Bounds on the lowest ²Σ⁺ and ⁴Σ⁺ levels of He₃³⁺ beside a charge −1/2 (line, R = 1.25 bohr)

Three electrons move in the continuum around fixed point charges: He(1), He(2), X and He(3) lie on a line in that order, with spacing R, where R = 1.25. In atomic units Ĥ = h₁ + h₂ + h₃ + 1/r₁₂ + 1/r₁₃ + 1/r₂₃, with h = −∇²/2 − 2/r_He(1) − 2/r_He(2) + (1/2)/r_X − 2/r_He(3). Energies omit the Coulomb energy among the centres, −2·1/1.25 + 4/1.25 − 1/2.5 + 4/2.5 + 4/3.75 ≈ 3.867. The point group is C∞v, of whose rotations about the z axis only multiples of 45° are used to sort the states. In each of the sectors ²Σ⁺ (totally symmetric) and ⁴Σ⁺, the levels are E₀ ≤ E₁ ≤ …, with each multiplet counted once. Enclose E₀.

Bounds are rounded outwards (lower ones and ρ down, upper ones up). Percentage gaps come from the printed numbers.

The simplest bound drops the negative charge, which only repels the electrons, and unites the other centres. With the hydrogen-like g_A = −∇²/2 − 6/r_A, h ≥ (1/3)g_He(1) + (1/3)g_He(2) + (1/3)g_He(3), so dropping the electrons' own repulsion and filling each g's shells gives at least −40.5 for doublets (1s² 2s) and −27 for quartets (1s 2s 2p). The states of h below −0.725 are counted by the eigenvalues above 1 of its Birman–Schwinger kernel. Expanding that in 2024 Sturmians, with a bound on the rest, shows that eigenvalue number 29 is at most 0.995, so there are only 28: 10×σ + 5×π + 3×δ + φ. Gaussian orbitals |i⟩ approximate those, and 2×π + 3×σ more allow for correlation. Bounds on their residuals prove h ≥ Σ eᵢ|i⟩⟨i| − 0.725(1 − P), where P projects on all 35. These are the main ones used below, with their radius about the centre of |charge|, their mean inverse distance from each kind of centre (which shows where they sit) and their e:

orbital | √⟨r²⟩ | ⟨1/r_He(1)⟩ | ⟨1/r_He(2)⟩ | ⟨1/r_X⟩ | ⟨1/r_He(3)⟩ | e
1σ | 1.38 | 1.48 | 1.56 | 0.58 | 0.33 | −4.374
2σ | 1.61 | 1.43 | 1.34 | 0.65 | 0.44 | −3.184
3σ | 2.13 | 0.36 | 0.50 | 0.77 | 1.89 | −2.932
1π | 1.94 | 0.68 | 0.72 | 0.49 | 0.33 | −2.021
4σ | 2.4 | 0.52 | 0.63 | 0.49 | 0.41 | −1.730
5σ | 2.9 | 0.58 | 0.48 | 0.46 | 0.44 | −1.360
1δ | 2.9 | 0.39 | 0.42 | 0.37 | 0.29 | −1.205
1φ | 4.2 | 0.26 | 0.28 | 0.26 | 0.23 | −0.797

Without repulsion a configuration has its bare energy, the sum of its e. Bazley's projection restores part of the repulsion: by Cauchy–Schwarz, 1/r₁₂ is at least the operator that is (Q r₁₂ Q)⁻¹ on a set Q of orbital pairs and 0 elsewhere. One use of it is to split Ĥ into pairs, as half the sum of hᵢ + hⱼ + 2/rᵢⱼ. Each term is then above −6.688 (³Σ⁺) as a triplet and −6.837 (¹Σ⁺) as a singlet. That gives (3/4)(−6.688 − 6.837) ≥ −10.144 for doublets, which have on average 3/2 pairs of each kind, and (3/2)(−6.688) ≥ −10.032 for quartets, whose three pairs are all triplets. With the three projected repulsions kept together, a state with an electron outside P is only known to lie above the other two electrons' bound plus that electron's −0.725. That is a ceiling on the bounds, at −7.728 − 0.725 = −8.453 for doublets and −7.023 − 0.725 = −7.748 for quartets. With all pairs in Q, the sectors with the lowest bounds are:

sector | lowest configuration | bare | configurations | E₀ ≥
²Σ⁺ | (1σ)² 2σ | −4.374 − 4.374 − 3.184 = −11.932 | 1687 | −10.029
²Π | (1σ)² 1π | −4.374 − 4.374 − 2.021 = −10.769 | 2364 | −8.678
²Δ | (1σ)² 1δ | −4.374 − 4.374 − 1.205 = −9.953 | 1758 | ceiling
²Φ | (1σ)² 1φ | −4.374 − 4.374 − 0.797 = −9.545 | 1204 | ceiling
⁴Σ⁺ | 1σ 2σ 3σ | −4.374 − 3.184 − 2.932 = −10.490 | 682 | −9.136
⁴Π | 1σ 2σ 1π | −4.374 − 3.184 − 2.021 = −9.579 | 1102 | −8.146
⁴Δ | 1σ 2σ 1δ | −4.374 − 3.184 − 1.205 = −8.763 | 800 | ceiling
⁴Σ⁻ | 1σ (1π)² | −4.374 − 2.021 − 2.021 = −8.416 | 539 | ceiling
⁴Φ | 1σ 2σ 1φ | −4.374 − 3.184 − 0.797 = −8.355 | 546 | ceiling

The next bare energies in ²Σ⁺ are (1σ)² 3σ at −11.680, 1σ (2σ)² at −10.742 and 1σ 2σ 3σ at −10.490. The next bare energies in ⁴Σ⁺ are 1σ 2σ 4σ at −9.288, 1σ 3σ 4σ at −9.036 and 1σ 2σ 5σ at −8.918. With Q limited to pairs of the lowest orbitals (33 s in all), the ceiling and the first two levels' bounds are:

orbitals | ²Σ⁺ ceiling | E₀ ≥ | E₁ ≥ | ⁴Σ⁺ ceiling | E₀ ≥ | E₁ ≥
2 | −8.551 | −10.759 | −10.240 | −8.032 | −9.897 | −9.038
3 | −8.544 | −10.130 | −9.550 | −7.758 | −9.211 | −8.764
5 | −8.537 | −10.124 | −9.543 | −7.758 | −9.211 | −8.764
8 | −8.518 | −10.104 | −9.475 | −7.756 | −9.199 | −8.392
12 | −8.513 | −10.094 | −9.451 | −7.753 | −9.180 | −8.214
18 | −8.506 | −10.086 | −9.437 | −7.752 | −9.175 | −8.003
28 | −8.503 | −10.082 | −9.429 | −7.751 | −9.169 | −8.001
31 | −8.493 | −10.073 | −9.391 | −7.750 | −9.161 | −7.998
35 | −8.453 | −10.029 | −9.322 | −7.748 | −9.136 | −7.985

For a normalized ψ of K symmetrized correlated Gaussians, λ = ⟨Ĥ⟩ is an upper bound and r = (Ĥ − λ)ψ is the residual. If λ < ρ ≤ E₁, then (Ĥ − E₀)(Ĥ − ρ) ≥ 0, which gives Temple's E₀ ≥ λ − ‖r‖²/(ρ − λ). Even with half its kinetic energy, h is certified to stay above −7.2. So with T the electrons' kinetic energy and any s > 0, Ĥ + c ≥ (T + s)/2 for c = 21.6 + s/2. Dividing the product by Ĥ + c discounts the residual's short wavelengths, and gives the weighted bound E₀ ≥ λ − μ(ρ + c)/(ρ − λ) for a certified μ ≥ 2⟨r|(T + s)⁻¹|r⟩. Both norms are rounded up far enough to cover the rounding of λ.

²Σ⁺ has ρ = −9.322, s = 5 and c = 24.1:

K | λ | ‖r‖² | μ | Temple's bound | weighted bound | seconds
4 | −9.665 | 13.9 | 0.368 | −50.2 | −25.521 | 0.1
8 | −9.809 | 10.9 | 0.172 | −32.2 | −15.029 | 0.3
16 | −9.874 | 7.46 | 0.0644 | −23.4 | −11.599 | 0.6
32 | −9.900 | 4.52 | 0.0218 | −17.73 | −10.458 | 1.9
64 | −9.908 | 2.64 | 0.00622 | −14.42 | −10.065 | 5.6
128 | −9.9114 | 1.38 | 0.00145 | −12.26 | −9.9478 | 23
256 | −9.91196 | 0.735 | 0.000327 | −11.16 | −9.92016 | 94

In the last row ρ − λ = 0.58996, so the weighted bound subtracts 0.000327·14.778/0.58996 ≤ 0.00820.

⁴Σ⁺ has ρ = −7.985, s = 5 and c = 24.1:

K | λ | ‖r‖² | μ | Temple's bound | weighted bound | seconds
4 | −8.819 | 15.0 | 0.338 | −26.9 | −15.351 | 0.1
8 | −8.941 | 10.7 | 0.144 | −20.2 | −11.369 | 0.2
16 | −9.012 | 7.86 | 0.0610 | −16.67 | −9.970 | 0.6
32 | −9.037 | 5.02 | 0.0211 | −13.81 | −9.361 | 1.7
64 | −9.0459 | 2.83 | 0.00504 | −11.72 | −9.1225 | 6.4
128 | −9.0478 | 1.35 | 0.00114 | −10.32 | −9.0651 | 25
256 | −9.04823 | 0.644 | 0.000223 | −9.654 | −9.05161 | 98

In the last row ρ − λ = 1.06323, so the weighted bound subtracts 0.000223·16.115/1.06323 ≤ 0.00338.

Here are the lower bounds together. In brackets is each one's gap to the best upper bound, relative to the ionization energy (the ion's ground energy, from a separate trial function, less this level's upper bound: −7.625 + 9.911 = 2.286 for ²Σ⁺) and the mean electron repulsion (1.344 for ⁴Σ⁺).

method | ²Σ⁺ | ⁴Σ⁺
united positive centres | −40.5 (1338%) | −27 (1336%)
bare | −11.932 (88%) | −10.490 (107%)
pairs | −10.144 (10%) | −10.032 (73%)
Bazley, 35 orbitals | −10.029 (5.1%) | −9.136 (6.5%)
Temple | −11.16 (55%) | −9.654 (45%)
weighted | −9.92016 (0.36%) | −9.05161 (0.25%)
E₀ ∈ | [−9.92016, −9.91196] | [−9.05161, −9.04823]

⁴Σ⁺ − ²Σ⁺ is in [0.86035, 0.87193], and the first row whose bound on ⁴Σ⁺ proves that order is "Bazley, 35 orbitals". The lowest doublet is ²Σ⁺, as the same methods give ²Π ≥ −8.678 and at least −8.453 in every other sector. The lowest quartet is ⁴Σ⁺, as the same methods give ⁴Π ≥ −8.146 and at least −7.748 in every other sector. The last trial functions have these means, which are not bounds (Σ runs over the electrons or their pairs, and equivalent centres are averaged):

state | kinetic energy | r₁₂ | Σ1/rᵢⱼ | Σ1/r_He(1) | Σ1/r_He(2) | Σ1/r_X | Σ1/r_He(3)
²Σ⁺ | 5.713 | 2.63 | 1.632 | 3.217 | 3.263 | 1.893 | 2.621
⁴Σ⁺ | 6.851 | 2.76 | 1.344 | 3.166 | 3.285 | 1.952 | 2.659